Three lower bounds compared for a three-term power-law potential in two dimensions

(a) A particle in two dimensions has H = −∇² + V with V = r²/2 + 2r + 4/r² (ħ²/2m = 1). E₀ is its lowest energy. Bound E₀ by a solvable potential, by a factorization and by Temple's inequality.
(b) As in (a), with V = 9r² + 2r + 4/r².

Bounds are rounded outwards (lower ones down, upper ones up), and energy variances are rounded up. Gaps, percentages and ratios of misses come from the rounded numbers as printed.

(a) The ground state has no node, so work among radial states. Here ∇²ψ = ψ″ + ψ′/r, with weight r.

The isotonic potential V₀ = 4r²/9 + 49/(36r²) has levels eₙ = (2/3)(4n + 13/3). Since
  r²(V − V₀ − 340/81) = r⁴/18 + 2r³ − 340r²/81 + 95/36 = (r − 4/3)²(r²/18 + 58r/27 + 116/81) + 271/2916 ≥ 0
min–max gives E₀ ≥ 26/9 + 340/81 = 574/81.

For real W(r), integrating ‖ψ′ + Wψ‖² by parts gives H = A†A + U, with A = d/dr + W and U = V + div W − W², where div W = W′ + W/r (it is enough to treat ψ that vanish near r = 0). As A†A ≥ 0, E₀ ≥ inf U, and a number lies under U if the difference can be written with no negative term. With W = kr + b + a/r, U = (1/2 − k²)r² + (2 − 2bk)r − 2ak − b² + 2k + (b − 2ab)/r + (4 − a²)/r², and inf U is largest near a = −2.00, b = 0.561 and k = 0.707. For W = 7r/10 + 3/5 − 2/r,
  div W = 7/5 + 3/(5r) and W² = 49r²/100 + 21r/25 − 61/25 − 12/(5r) + 4/r²
  U = r²/100 + 29r/25 + 96/25 + 3/r
  r(U − 759/100) = r³/100 + 29r²/25 − 15r/4 + 3 = (r − 5/3)²(r/100 + 49/75) + (27/50)(r − 40/27)² ≥ 0
so E₀ ≥ 759/100 = 7.59.

Let E₁ be the next level in this sector. The isotonic potential V₀ = 49r²/100 + 169/(100r²) has levels eₙ = (7/10)(4n + 23/5). Since
  r²(V − V₀ − 199/50) = r⁴/100 + 2r³ − 199r²/50 + 231/100 = (r − 4/3)²(r²/100 + 152r/75 + 61/150) + (r − 34/27)² + 19/14580 ≥ 0
min–max gives E₁ ≥ 301/50 + 199/50 = 10. If E₁ ≥ ρ, then (H − E₀)(H − ρ) ≥ 0, so a state of mean energy η < ρ and variance σ² gives Temple's bounds η − σ²/(ρ − η) ≤ E₀ ≤ η.

For ψ = φ = r⁴ e^(−3r), (H + 9)ψ = (r²/2 + 2r + 27/r − 12/r²)φ. Averaging over the normalized φ², ⟨rⁿ⁺¹⟩/⟨rⁿ⟩ = (n + 10)/6, so ⟨1/r⁴⟩ = 3/7, ⟨1/r³⟩ = 3/7, ⟨1/r²⟩ = 1/2, ⟨1/r⟩ = 2/3, ⟨r⟩ = 5/3, ⟨r²⟩ = 55/18, ⟨r³⟩ = 55/9 and ⟨r⁴⟩ = 715/54. Then
  (ψ, (H + 9)ψ) = ⟨r²/2 + 2r + 27/r − 12/r²⟩ = 55/36 + 10/3 + 18 − 6 = 607/36
  ‖(H + 9)ψ‖² = ⟨r⁴/4 + 2r³ + 4r² + 27r + 96 − 48/r + 729/r² − 648/r³ + 144/r⁴⟩ = 715/216 + 110/9 + 110/9 + 45 + 96 − 32 + 729/2 − 1944/7 + 432/7 = 61615/216
so η = −9 + 607/36 = 283/36 and σ² = 61615/216 − (607/36)² = 1241/1296. Thus E₀ ≥ 283/36 − (1241/1296)/(10 − 283/36) = 3425/462 > 7.413.

So 7.590 ≤ E₀ ≤ 7.862, a gap of 14% of the zero-point energy (2.01). Numerically (uncertified) E₀ ≈ 7.8168. On the same scale the lower bounds 7.086, 7.590 and 7.413 miss it by 36%, 11% and 20%, and the upper by 2.2%. Here the factorization comes 0.4038/0.2268 ≈ 1.8 times closer than Temple's inequality.

(b) The isotonic potential V₀ = 9r² + 121/(36r²) has levels eₙ = 3(4n + 17/3). Since
  r²(V − V₀ − 129/50) = 2r³ − 129r²/50 + 23/36 = 2r(r − 7/8)² + (23/25)(r − 5/6)² + r/480 ≥ 0
min–max gives E₀ ≥ 17 + 129/50 = 979/50.

With W = kr + b + a/r, U = (9 − k²)r² + (2 − 2bk)r − 2ak − b² + 2k + (b − 2ab)/r + (4 − a²)/r², and inf U is largest near a = −2.00, b = 0.162 and k = 3.00. For W = 3r + 1/6 − 2/r,
  div W = 6 + 1/(6r) and W² = 9r² + r − 431/36 − 2/(3r) + 4/r²
  U = r + 647/36 + 5/(6r)
  r(U − 7837/396) = r² − 20r/11 + 5/6 = (r − 10/11)² + 5/726 ≥ 0
so E₀ ≥ 7837/396 > 19.79.

The isotonic potential V₀ = 9r² + 25/(9r²) has levels eₙ = 3(4n + 16/3). Since
  r²(V − V₀ − 3) = 2r³ − 3r² + 11/9 = (r − 1)²(2r + 1) + 2/9 ≥ 0
min–max gives E₁ ≥ 28 + 3 = 31.

For ψ = φ = r⁴ e^(−5r), (H + 25)ψ = (9r² + 2r + 45/r − 12/r²)φ. Averaging over the normalized φ², ⟨rⁿ⁺¹⟩/⟨rⁿ⟩ = (n + 10)/10, so ⟨1/r⁴⟩ = 625/189, ⟨1/r³⟩ = 125/63, ⟨1/r²⟩ = 25/18, ⟨1/r⟩ = 10/9, ⟨r⟩ = 1, ⟨r²⟩ = 11/10, ⟨r³⟩ = 33/25 and ⟨r⁴⟩ = 429/250. Then
  (ψ, (H + 25)ψ) = ⟨9r² + 2r + 45/r − 12/r²⟩ = 99/10 + 2 + 50 − 50/3 = 1357/30
  ‖(H + 25)ψ‖² = ⟨81r⁴ + 36r³ + 4r² + 810r − 36 − 48/r + 2025/r² − 1080/r³ + 144/r⁴⟩ = 34749/250 + 1188/25 + 22/5 + 810 − 36 − 160/3 + 5625/2 − 15000/7 + 10000/21 = 257177/125
so η = −25 + 1357/30 = 607/30 and σ² = 257177/125 − (1357/30)² < 11.4. Thus E₀ ≥ 607/30 − 11.4/(31 − 607/30) = 9779/510 > 19.17.

So 19.79 ≤ E₀ ≤ 20.24, a gap of 7.2% of the zero-point energy (6.29). Numerically (uncertified) E₀ ≈ 19.893. On the same scale the lower bounds 19.58, 19.79 and 19.17 miss it by 5.0%, 1.6% and 11%, and the upper by 5.5%. Here the factorization comes 0.313/0.103 ≈ 3.0 times closer than the solvable potential.